Casimir inequalities for a spin-1 Heisenberg strip with three sites and nine squares per cell

Each cell n ∈ ℤ has spins aₙ, bₙ and cₙ of length 1 (ħ = 1), and

H = Σₙ [aₙ·bₙ + aₙ·cₙ + bₙ·bₙ₊₁ + bₙ·cₙ₊₁ + cₙ·bₙ₊₁ + cₙ·cₙ₊₁].

Bound the ground-state energy per cell, e, in exact rationals by adding angular momenta.

Bounds and percentage ranges are rounded outwards (lower ends down, upper ends up), but a fraction's decimal after ≈ is rounded to the nearest. The gap and percentages come from the printed bounds.

Averaged over n, let x = ⟨aₙ·bₙ + aₙ·cₙ⟩/2, y = ⟨bₙ·bₙ₊₁ + cₙ·cₙ₊₁⟩/2 and z = ⟨bₙ·cₙ₊₁ + cₙ·bₙ₊₁⟩/2, so that e = 2x + 2y + 2z. A block here is two groups of spins, with one coupling inside each and one between them. The pairs in a group of total length A add up to [A(A + 1) − Σs(s + 1)]/2, and groups of lengths A ≥ B have a scalar product in [−B(A + 1), AB]. A block's lowest level, averaged over its images under the lattice's symmetries, is a linear inequality on the means, and a linear program combines these.

Single bonds give x ≥ −2, y ≥ −2 and z ≥ −2, so e ≥ −4 − 4 − 4 = −12.

Blocks of three spins:
- a₁·(b₁ + c₁) ≥ −1×(2 + 1), so x ≥ −3/2 (the last optimum had −2).
- b₂·(b₁ + b₃) ≥ −1×(2 + 1), so y ≥ −3/2 (was −2).
- c₂·(b₁ + b₃) ≥ −1×(2 + 1), so z ≥ −3/2 (was −2).
Then e = 2x + 2y + 2z ≥ −3 − 3 − 3 = −9. An optimal point is x = −3/2, y = −3/2, z = −3/2.

Blocks of four spins:
- b₂·(b₁ + a₂ + b₃) ≥ −1×(3 + 1), so x + 2y ≥ −4 (was −9/2).
- c₂·(b₁ + a₂ + b₃) ≥ −1×(3 + 1), so x + 2z ≥ −4 (was −9/2).
Then e = (x + 2y) + (x + 2z) ≥ −4 − 4 = −8. An optimal point is x = −3/2, y = −5/4, z = −5/4.

Blocks of five spins:
- b₂·(b₁ + c₁ + a₂ + b₃) ≥ −1×(4 + 1), so x + 2y + z ≥ −5 (was −21/4).
- c₂·(b₁ + c₁ + a₂ + b₃) ≥ −1×(4 + 1), so x + y + 2z ≥ −5 (was −21/4).
Then e = (2/3)x + (2/3)(x + 2y + z) + (2/3)(x + y + 2z) ≥ −1 − 10/3 − 10/3 = −23/3 ≈ −7.6667. An optimal point is x = −3/2, y = −7/6, z = −7/6.

Blocks of six spins:
- b₂·(b₁ + c₁ + a₂ + b₃ + c₃) ≥ −1×(5 + 1), so x + 2y + 2z ≥ −6 (was −37/6).
Then e = x + (x + 2y + 2z) ≥ −3/2 − 6 = −15/2 = −7.5. An optimal point is x = −3/2, y = −1, z = −5/4.

All two-group blocks of up to six among nine consecutive spins (ordered a₁, b₁, c₁, a₂, …), with 12 unknowns, stay at −15/2.

From above, take products of blocks in which two groups at full length are coupled to their least total spin. The projection theorem gives the moments, and a bond between blocks has their product. Periods of 1, 2 and 3 cells were searched.
- Single spins, repeated every two cells: point a₁, b₂, c₂ up and b₁, c₁, a₂ down. Then x = −1, y = −1 and z = −1, so e ≤ −6.
- Pairs: nothing lower was found.
- Up to four spins: nothing lower was found.

Numerically, weighted clusters of 8 spins certify e ≥ −7.267 (0.2 s for the best cluster tried), and a matrix-product state of bond dimension 32 certifies e ≤ −6.993 (2 s). The gap between the rational bounds −15/2 and −6 is 1.50, about 21% of |e| ≈ 6.993. By the numerical bounds, the rational lower bound's own error is 15 to 34% of that gap.

The matrix-product state has x = −1.2956, y = −1.1005 and z = −1.1006 (uncertified). Its excess over −15/2, which includes its own error, is the sum of each inequality's slack times its multiplier:

inequality | slack | multiplier | product
x ≥ −3/2 | 0.2044 | 1 | 0.2044
x + 2y + 2z ≥ −6 | 0.3022 | 1 | 0.3022

These products, from the rounded means, add up to 0.5066.

With coupling J on the z bonds, e = 2x + 2y + 2Jz. The inequalities above give:

J | optimal x, y, z | e ≥
0 to 1 | −3/2, −5/4, −1 | −11/2 − 2J
1 to 2 | −3/2, −1, −5/4 | −5 − (5/2)J
2 to 4 | −1, −1, −3/2 | −4 − 3J